Lower bounds from smaller clusters, for charges (+2, +2, −1, −1, −1) of masses (5, 5, 1.5, 1, 1)

Five point charges move in continuous three-dimensional space, with H = Σ pᵢ²/2mᵢ + Σᵢ<ⱼ qᵢqⱼ/rᵢⱼ and ħ = 1. Particles 1 to 5 have charges +2, +2, −1, −1, −1 and masses 5, 5, 1.5, 1, 1. E is the bottom of the spectrum, at zero total momentum, with identical particles symmetric in space. Labels such as 13 name groups of particles. Bound E by splitting H.

Bounds are rounded outwards (lower ones down, upper ones up). Gaps, and percentages of them, come from the printed numbers.

If H is split into pieces, E is at least the sum of their ground energies. An attraction −g/r with kinetic energy νk²/2, where the momentum k is conjugate to the separation, has the ground energy −g²/(2ν). An isolated pair has ν = 1/mᵢ + 1/mⱼ:
attracting pairs | g | ν | energy alone
13, 23 | 2 | 13/15 | −30/13
14, 15, 24, 25 | 2 | 1.2 | −5/3

Drop the repulsions (12, 34, 35, 45) and divide each particle's kinetic energy equally among its attractions. Rounded down, the pairs get ν₁₃ = ν₂₃ = 0.4; ν₁₄ = ν₁₅ = ν₂₄ = ν₂₅ = 17/30, so E ≥ −½[2 × 4/0.4 + 4 × 4/(17/30)] ≥ −24.118. Better, particle 1 gives 0.89 to 13, 0.06 to 14 and 0.05 to 15; 2 gives 0.89 to 23, 0.06 to 24 and 0.05 to 25; 3 gives 0.5 to 13 and 0.5 to 23; 4 gives 0.5 to 14 and 0.5 to 24; 5 gives 0.5 to 15 and 0.5 to 25. Then ν₁₃ = ν₂₃ = 0.5113; ν₁₄ = ν₂₄ = 0.512; ν₁₅ = ν₂₅ = 0.51, and E ≥ −½[2 × 4/0.5113 + 2 × 4/0.512 + 2 × 4/0.51] ≥ −23.479.

At zero total momentum p₁ can be eliminated, and any combination Σcₙpₙ with cⱼ − cᵢ = 1 (and c₁ = 0) is conjugate to the separation of i and j. A semidefinite program picks
k₁₃ = 0.4p₂ + p₃ + 0.255p₄ + 0.255p₅, ν₁₃ = 0.595
k₁₄ = 0.268p₂ + 0.17p₃ + p₄ + 0.172p₅, ν₁₄ = 0.728
k₁₅ = 0.268p₂ + 0.17p₃ + 0.172p₄ + p₅, ν₁₅ = 0.728
k₂₃ = −0.4p₂ + 0.6p₃ − 0.146p₄ − 0.146p₅, ν₂₃ = 0.595
k₂₄ = −0.268p₂ − 0.097p₃ + 0.732p₄ − 0.096p₅, ν₂₄ = 0.728
k₂₅ = −0.268p₂ − 0.097p₃ − 0.096p₄ + 0.732p₅, ν₂₅ = 0.728
To three decimals, Σνk² is 0.4p₂² + 0.865p₃² + 1.198p₄² + 1.198p₅² + 0.399p₂·p₃ + 0.4p₂·p₄ + 0.4p₂·p₅ + 0.399p₃·p₄ + 0.399p₃·p₅ + 0.399p₄·p₅, and twice the kinetic energy is 0.4p₂² + 0.867p₃² + 1.2p₄² + 1.2p₅² + 0.4p₂·p₃ + 0.4p₂·p₄ + 0.4p₂·p₅ + 0.4p₃·p₄ + 0.4p₃·p₅ + 0.4p₄·p₅. Unrounded, the latter minus the former is positive semidefinite. So E ≥ −½[2 × 4/0.595 + 4 × 4/0.728] ≥ −17.712.

A triple can also keep part of a repulsion. Each takes a positive part of the kinetic form, which fixes its three ν (rounded here, with their shares of the isolated values; the rest of each is spent in triples that lack that pair). Its energy is at least inf (hφ)/φ for its Hamiltonian h and any φ > 0 (Barta). Here log φ is a polynomial of 255 terms in compactified distances, and Bernstein expansions verify the infimum. With optimized shares:
134 (and likewise 135, 234, 235): potential −0.39/r₁₃ − 0.46/r₁₄ + 0.5/r₃₄, with ν₁₃ = 0.1494 (17%), ν₁₄ = 0.2079 (17%), ν₃₄ = 0.0217 (1.3%). Its pair 14 alone would have −0.5089, and the triple is above −0.5135.
145 (and likewise 245): potential −0.44/r₁₄ − 0.44/r₁₅ + 0.5/r₄₅, with ν₁₄ = 0.2031 (17%), ν₁₅ = 0.2031 (17%), ν₄₅ = 0.0458 (2.3%). Its pair 14 alone would have −0.4766, and the triple is above −0.4812.
123: potential −1.22/r₁₃ − 1.22/r₂₃ + 1.48/r₁₂, with ν₁₃ = 0.5111 (59%), ν₂₃ = 0.5111 (59%), ν₁₂ = 0.0038 (0.95%). Its pair 13 alone would have −1.456, and the triple is above −1.4639.
124 (and likewise 125): potential −1.1/r₁₄ − 1.1/r₂₄ + 1.26/r₁₂, with ν₁₄ = 0.6542 (55%), ν₂₄ = 0.6542 (55%), ν₁₂ < 0.0001. Its pair 14 alone would have −0.9248, and the triple is above −0.9935.
So E ≥ −4 × 0.5135 − 2 × 0.4812 − 1.4639 − 2 × 0.9935 ≥ −6.468.

From above, 300 correlated Gaussians give E ≤ −5.005, in ball arithmetic. Relative to that energy:
pieces | E ≥ | gap | seconds
pairs, equal shares | −24.118 | 382% | –
pairs, tuned shares | −23.479 | 369% | –
pairs, mixed momenta | −17.712 | 254% | 0.02
triples | −6.468 | 29% | 88
Thus −6.468 ≤ E ≤ −5.005, from the row for triples. Triples close 88% of the gap that pairs leave.

The rest is uncertified. The triples' own trial energies add up to −6.403, so up to about 4.4% of their gap comes from bounding them, and the rest from the splitting. With the repulsions dropped, the best triples would give about −16.9. In the Gaussian state the repulsion is 3.14 (12), 1.79 (34, 35) and 0.837 (45), or 45% of the pairs' gap of 12.707. Each triple's mean in that state exceeds its bound. The last column is the loss, relative to |E|, of the best splitting without that triple and its copies.
triple | mean | excess, over all copies | loss without it
134 (×4) | −0.3286 | 0.7396 | 28%
145 (×2) | −0.2874 | 0.3876 | 10%
123 | −1.3789 | 0.0850 | 34%
124 (×2) | −0.8687 | 0.2496 | 66%

The relaxations' optimal ⟨1/r⟩, beside the Gaussian state's:
pairs | coupling | pairs' optimum | triples' optimum | Gaussians
12 | +4 | dropped | 0.66 | 0.786
13, 23 | −2 | 3.36 | 1.6 | 1.53
14, 15, 24, 25 | −2 | 2.75 | 1.3 | 1.21
34, 35 | +1 | dropped | 0.37 | 0.894
45 | +1 | dropped | 0.32 | 0.837